Weighted Anderson clusters for the spin-3/2 Heisenberg two-leg ladder

Each cell n ∈ ℤ has spins aₙ and bₙ of length 3/2 (ħ = 1), and

H = Σₙ [aₙ·aₙ₊₁ + bₙ·bₙ₊₁ + 2 aₙ·bₙ].

Bound the ground-state energy per cell, e, by sharing each coupling among its copies in a finite cluster, equally and then optimally.

Gaps and percentage ranges come from the printed, rounded bounds, and the ranges are rounded outwards (lower ends down, upper ends up).

If the translates of K add up to H, then e is at least K's lowest level. All bounds are verified and rounded outwards. On the consecutive sites a₁, b₁, a₂, b₂ (written a₁…b₂), equal shares give

K = a₁·a₂ + b₁·b₂ + a₁·b₁ + a₂·b₂.

For total spin 0, with a₁ + b₁ of length 0, 1, 2 or 3, the matrix is [[−15/2, −5√3/2, 0, 0], [−5√3/2, −13/2, −4√15/5, 0], [0, −4√15/5, −9/2, −3√35/10], [0, 0, −3√35/10, −3/2]]. The lowest sectors of K begin at −12 for total spin 0 (4 multiplets), −11 for 1 (9), −9 for 2 (11) and −6 for 3 (10). So e ≥ −12.

On a₁…a₃, equal shares give

K = (1/2) (a₁·a₂ + a₂·a₃) + b₁·b₂ + a₁·b₁ + a₂·b₂.

The lowest sectors of K begin at −10.357 for total spin ½ (20 multiplets), −11.386 for 3/2 (34), −9.975 for 5/2 (36) and −7.860 for 7/2 (30). So e ≥ −11.386.

The lowest multiplet has ⟨a₁·a₂⟩ = −2.562 and ⟨a₂·a₃⟩ = −2.527; ⟨a₁·b₁⟩ = −3.07 and ⟨a₂·b₂⟩ = −2.92. To first order, moving part of a positive coupling to a copy with a higher mean raises the level. Optimizing and rounding gives

K = 0.5 a₁·a₂ + 0.5 a₂·a₃ + b₁·b₂ + 0.6 a₁·b₁ + 1.4 a₂·b₂.

The lowest sectors of K begin at −10.401 for total spin ½, −11.355 for 3/2, −10.176 for 5/2 and −8.343 for 7/2. So e ≥ −11.355. This cluster's −11.352 in the table below uses the shares before rounding.

Matrix-product states of bond dimension χ give e ≤ −10.061 (χ = 2), −10.594 (χ = 4), −10.685 (χ = 8), −10.723 (χ = 16), −10.731 (χ = 32) and −10.733 (χ = 48). For 5 of the 8 clusters tried, picked by their results, the table has the lower bound with equal shares, that level's total spin, and the bound with optimized shares. A gap is the distance to −10.733 as a fraction of |e| ≈ 10.733.

cluster | spins | states | equal shares | total spin | gap | optimized | gap | time
a₁…b₂ | 4 | 256 | −12 | 0 | 12% | −12 | 12% | 0.01 s
a₁…a₃ | 5 | 1024 | −11.386 | 3/2 | 6.1% | −11.352 | 5.8% | 0.04 s
a₁…b₃ | 6 | 4096 | −11.378 | 0 | 6.0% | −11.164 | 4.0% | 0.2 s
b₁…a₄ | 6 | 4096 | −11.039 | 3 | 2.9% | −11.032 | 2.8% | 0.2 s
a₁…a₄ | 7 | 16384 | −11.103 | 3/2 | 3.4% | −10.995 | 2.4% | 0.5 s

So −10.995 ≤ e ≤ −10.733. The lower bound comes from the row a₁…a₄, whose shares are listed below. The cluster a₁…b₃, which cuts a₀·a₁, b₀·b₁ on the left and a₃·a₄, b₃·b₄ on the right, leaves an optimized gap of 0.431, which is 1.4 times the 0.299 of b₁…a₄, which cuts a₁·a₂, b₀·b₁, a₁·b₁ on the left and a₄·a₅, b₃·b₄, a₄·b₄ on the right. On a₁…b₃ optimizing gains 0.214. With the rest kept equal, reweighting aₙ·aₙ₊₁ and bₙ·bₙ₊₁ alone recovers under 0.1% of the unrounded gain; aₙ·bₙ alone, over 99.9%.

On a₁…a₄, the rounded shares below, listed from left to right, prove e ≥ −10.995. At the optimum, some state of the lowest level gives all copies of a term one mean. The means are uncertified.

term | copies' means at equal shares | new shares | common mean at the optimum | trial state
aₙ·aₙ₊₁ | −2.55, −2.37, −2.56 | 0.21, 0.48, 0.31 | −2.453 | −2.342
bₙ·bₙ₊₁ | −2.53, −2.58 | 0.47, 0.53 | −2.501 | −2.342
aₙ·bₙ | −3.20, −2.88, −3.00 | 0.15, 1.14, 0.71 | −3.020 | −3.025

The classical energy is −9, so fluctuations deepen it by 19.2 to 22.2%. Linear spin-wave theory gives −10.6158, above [−10.995, −10.733].

With coupling J on aₙ·bₙ, the cluster a₁…a₃ has these rounded best shares. The upper bounds use χ ≤ 16.

J | equal-share bound | shares of aₙ·aₙ₊₁ | aₙ·bₙ | e ≥ | e ≤
0.5 | −7.378 | 0.5, 0.5 | 0.1, 0.4 | −7.362 | −6.579
1 | −8.561 | 0.5, 0.5 | 0.25, 0.75 | −8.538 | −7.847
3 | −14.487 | 0.4, 0.6 | 0.9, 2.1 | −14.443 | −13.848
4 | −17.743 | 0.4, 0.6 | 1.2, 2.8 | −17.687 | −17.143